Exactly solvable pieces for the spin-1/2 Heisenberg model on the breathing pyrochlore lattice, J = (1, 1/4)

Spins 1/2 sit on the infinite breathing pyrochlore lattice. Its 3D cell has four sites (A1 to A4), and A2(0,0,1) is A2 shifted by (0,0,1) cells. Each cell's twelve bonds form two symmetry classes:
class 1, J₁ = 1: A1–A2, A1–A3, A1–A4, A2–A3, A2–A4, A3–A4 (making tetrahedra)
class 2, J₂ = 1/4: A1–A2(0,0,1), A1–A3(0,−1,0), A1–A4(−1,0,0), A2–A3(0,−1,−1), A2–A4(−1,0,−1), A3–A4(−1,1,0) (making tetrahedra)
H = Σ J Sᵢ·Sⱼ counts each bond once, with ħ = 1. Bound the ground-state energy per site, e.

Decimal bounds are rounded outwards (lower ones down, upper ones up). Gaps and percentages come from the printed numbers.

Let cₖ be the mean of ⟨S·S⟩ over class k. The classes have 3/2 and 3/2 bonds per site, so e = (3/2)c₁ + (3/8)c₂. An operator inequality on a small piece, averaged over its symmetry copies, constrains c₁ and c₂ in any state. Minimizing e under such constraints gives a lower bound. A piece's sites are numbered as listed, and a sum of spins shares its letter with its quantum number.

Single bonds allow −3/4 ≤ c₁, c₂ ≤ 1/4, so e ≥ −45/32, with the optimum c = (−3/4, −3/4).

Stars.
(a) On the three-arm star {A1, A2, A3, A4}, K = S₂+S₃+S₄ and T = S₁+K give S₁·K = (1/2)T(T+1) − (1/2)K(K+1) − 3/8, with minimum −5/4 at (K, T) = (3/2, 1) (next −3/4 at (1/2, 0), then 1/4 at (1/2, 1)). Its three bonds of class 1 give 3c₁ ≥ −5/4, which the last optimum's −9/4 violates.
(b) On the four-arm star {A1, A2, A3, A4, A2(0,0,1)}, K = S₂+S₃+S₄+S₅ and T = S₁+K give S₁·K = (1/2)T(T+1) − (1/2)K(K+1) − 3/8, with minimum −3/2 at (K, T) = (2, 3/2) (next −1 at (1, 1/2), then 0 at (0, 1/2)). Its bonds 1–2, 1–3, 1–4 (class 1) and 1–5 (class 2) give 3c₁ + c₂ ≥ −3/2, which the last optimum's −3 violates.
By (a) and (b), e = (1/8)(3c₁) + (3/8)(3c₁ + c₂) ≥ −5/32 − 9/16 = −23/32, now at c = (−5/12, −1/4).

Simplices.
(c) On the triangle {A1, A2(0,0,1), A4(−1,0,0)}, T = S₁+S₂+S₃ gives S₁·S₂ + S₁·S₃ + S₂·S₃ = (1/2)T(T+1) − 9/8, with minimum −3/4 at T = 1/2 (next 3/4 at 3/2). Its three bonds of class 2 give 3c₂ ≥ −3/4, which the last optimum's −3/4 just meets.
(d) The triangle {A1, A2, A4} has the levels of (c). Its three bonds of class 1 give 3c₁ ≥ −3/4, which the last optimum's −5/4 violates.
By (c) and (d), e = (1/8)(3c₂) + (1/2)(3c₁) ≥ −3/32 − 3/8 = −15/32, now at c = (−1/4, −1/4).

Complete multipartite pieces gain nothing, as c = (−1/4, −1/4) still satisfies both inequalities kept for these pieces: 4c₁ ≥ −2, from equal weights on the square {A1, A2, A3, A4} (opposite corners first); and 4c₂ ≥ −2, from equal weights on the square {A1, A2(0,0,1), A3(0,−1,0), A4(−1,0,0)} (opposite corners first).

Pieces with weighted inner bonds.
(e) On the 7-site piece {A1, A2, A3, A4, A2(0,0,1), A3(0,−1,0), A4(−1,0,0)}, K = S₂+S₃+S₄, L = S₅+S₆+S₇, M = K+L and T = S₁+M give 3S₁·M + S₅·S₆ + S₅·S₇ + S₆·S₇ + S₂·S₃ + S₂·S₄ + S₃·S₄ = (3/2)T(T+1) − (3/2)M(M+1) + (1/2)L(L+1) + (1/2)K(K+1) − 27/8, with minimum −9/2 at (K, L, M, T) = (1/2, 1/2, 1, 1/2), (1/2, 3/2, 2, 3/2) and (3/2, 3/2, 3, 5/2) (next −3 at (1/2, 3/2, 1, 1/2) and (3/2, 3/2, 2, 3/2)), up to swapping like groups of sites. Its six class-1 and six class-2 bonds, counted with their weights, give 12c₁ + 12c₂ ≥ −9/2, which the last optimum's −6 violates.
By (d) and (e), e = (3/8)(3c₁) + (1/32)(12c₁ + 12c₂) ≥ −9/32 − 9/64 = −27/64, now at c = (−1/4, −1/8).

Trial states give upper bounds.
Put A3 and A4 down and A1 and A2 up in every cell. Then 4 of 6 and 4 of 6 bonds are antiparallel, so c = (−1/12, −1/12) and e ≤ −5/32 = −0.15625.
Or isolate the bonds {A1, A2} and {A3, A4}, repeated in every cell. Rotation-averaged ground states make all other bonds vanish. So e ≤ (−2 × 3/4)/4 = −3/8 = −0.375.

Each row keeps the pieces above it, except in the last column. Gaps run from the exact fractions above to the −3/8 of the product of pieces, relative to its magnitude.
pieces added | inequalities kept for these pieces (the strongest for each left side) | e ≥ | gap | e ≥ from these and single bonds
single bonds | 4 | −1.4063 | 275% | −1.4063
stars | 7 | −0.7188 | 92% | −0.7188
simplices | 2 | −0.4688 | 25% | −0.4688
complete multipartite pieces | 2 | −0.4688 | 25% | −0.9375
pieces with weighted inner bonds | 28 | −0.4219 | 13% | −0.4219
The last column also rests on:
  6c₁ ≥ −3/2, from weights 2 (3–4) and 1 (1–3, 1–4, 2–3, 2–4) on the braced square {A1, A2, A3, A4}
  for complete multipartite pieces, e = (3/8)(4c₁) + (3/32)(4c₂) ≥ −3/4 − 3/16 = −15/16
  for pieces with weighted inner bonds, e = (3/16)(6c₁) + (1/32)(12c₁ + 12c₂) ≥ −9/32 − 9/64 = −27/64
Of the inequalities kept in all rows together, 31 aren't printed above, as no bound in the table needs them.

So −0.4219 ≤ e ≤ −0.3750. The product of pieces, with c = (−1/4, 0), leaves slack 0 in (d) and 3/2 in (e). Multiplied by 3/8 and 1/32, that is 0% and 100% of the gap of 3/64. With e ≤ −3/8, single bonds and the lettered inequalities force −0.250 ≤ c₁ ≤ −0.208; −0.167 ≤ c₂ ≤ 0.000.